The form factor and kinetic energy of a particle in a power-law well, for l = 2

One particle moves in the 3D continuum with H = −½∇² + V, where V = r. Its lowest state with angular momentum l = 2 is ψ, with energy E₀. Enclose the form factor F = ⟨sin(qr)/(qr)⟩ at q = 1/2 and the kinetic energy ⟨T⟩, using trial functions that are r² exp(−κr) times a polynomial of n terms. Bounds are rounded outwards. Widths are taken from the printed bounds; other table entries, intermediate steps and diagnostics use unrounded values.

The bound τ is rounded up, except where it multiplies another number. The table's energies E and the margin after “within” are rounded up too.

As r is convex in 1/r, it lies above its tangent at r = 5/2, 5 − 25/(4r). So V ≥ 5 − 25/(4r), and the second l = 2 level is at least β = 5 − (25/4)²/32 = 1935/512 ≈ 3.779.

Take the radial trial function φ = (1 − 10r)g, with g = r² exp(−2r). Averages over the density g²r² are [rᵏ] = (k + 6)!/(720×4ᵏ). Hφ = hg, with h = 36/r − 82 + 21r − 10r². The squared norm is 1 − 35 + 350 = 316, while [(1 − 10r)h] = 24 − 442 + 5887/4 − 770 + 1575/2 = 4285/4 = 1071.25 and [h²] = 3456/5 − 3936 + 8236 − 7287 + 14567/2 − 6615/2 + 7875/4 = 72979/20 = 3648.95. So E ≈ 3.3900, which before rounding leaves the variance σ² ≈ 0.054996. By Temple and Eckart, φ's angle to ψ has tan θ ≤ τ = σ/(β − E) = 0.23451/0.38927 ≈ 0.603.

Expanding ⟨ψ|A|φ⟩ about either state shows that their means differ by at most τ(Δ + Δ_ψ), where Δ and Δ_ψ are the standard deviations of A in φ and ψ. For A = sin(r/2)/(r/2), φ has ⟨A⟩ ≈ 0.7841 and ⟨A²⟩ ≈ 0.63149, so Δ = 0.1291. The gap limits ψ's spread: Aψ's excited part has the energy ½⟨A′²⟩, so Δ_ψ² ≤ ⟨A′²⟩/(2(β − E)) ≤ 0.2834², as |A′| ≤ 1/4. So ⟨A⟩ ≤ 0.7841 + 0.6024×(0.1291 + 0.2834) ≈ 1.033, and likewise ⟨A⟩ ≥ 0.535. Trivially, also ⟨A⟩ ≤ 1.

Take A = T. As V ≥ 0, the kinetic energy obeys T ≤ H. The error δ = φ − ψ cos θ has ‖δ‖² ≤ τ²/(1 + τ²) = 0.2663 and, by Temple, ⟨δ|H − E₀|δ⟩ = E − E₀ ≤ σ²/(β − E) = 0.1413. So ⟨δ|T|δ⟩ ≤ (0.141 + 0.266×3.390) ≈ 1.05. In φ, ⟨A⟩ = 88/79 ≈ 1.114, and since √⟨A⟩ is a norm, cos θ √⟨A⟩ in ψ is within 1.03 of 1.055. That gives [0.00, 5.89].

Each row takes the round κ with the least τ, in a range set by a numerical estimate of ⟨r⟩, with round coefficients up to n = 2 and Ritz vectors beyond, all evaluated in exact rationals. The times leave out the search:
n | κ | ms | E | σ | τ | F in φ | in ψ | ⟨T⟩ in φ | in ψ
1 | 3/2 | 0.2 | 3.45834 | 0.539 | 1.68 | 0.7705 | [−0.02, 1.00] | 1.125 | [0.0, 32.6]
2 | 2 | 0.4 | 3.39004 | 0.235 | 0.603 | 0.7841 | [0.53, 1.00] | 1.114 | [0.00, 5.89]
3 | 7/3 | 1 | 3.37920 | 0.140 | 0.350 | 0.7840 | [0.643, 0.925] | 1.095 | [0.16, 3.21]
4 | 2 | 2 | 3.37325 | 0.0718 | 0.177 | 0.7896 | [0.720, 0.859] | 1.116 | [0.51, 2.01]
6 | 8/3 | 3 | 3.37184 | 0.0191 | 0.0469 | 0.7914 | [0.773, 0.810] | 1.124 | [0.93, 1.33]
8 | 10/3 | 5 | 3.37179 | 0.00210 | 0.00516 | 0.7915 | [0.7894, 0.7935] | 1.124 | [1.102, 1.146]
12 | 10/3 | 8 | 3.37179 | 7.72×10⁻⁵ | 0.000190 | 0.79149 | [0.79141, 0.79157] | 1.1239 | [1.1231, 1.1248]

The last intervals are 0.020% and 0.15% of their middles wide. Finite differences (uncertified) give F = 0.7915 and ⟨T⟩ = 1.124, and the rest of the spectrum from 4.47, so β keeps 37% of the gap. The worked φ's true tan θ is 0.094, against 0.61. For F, the true Δ_ψ is 0.109, against the last row's bound of 0.277.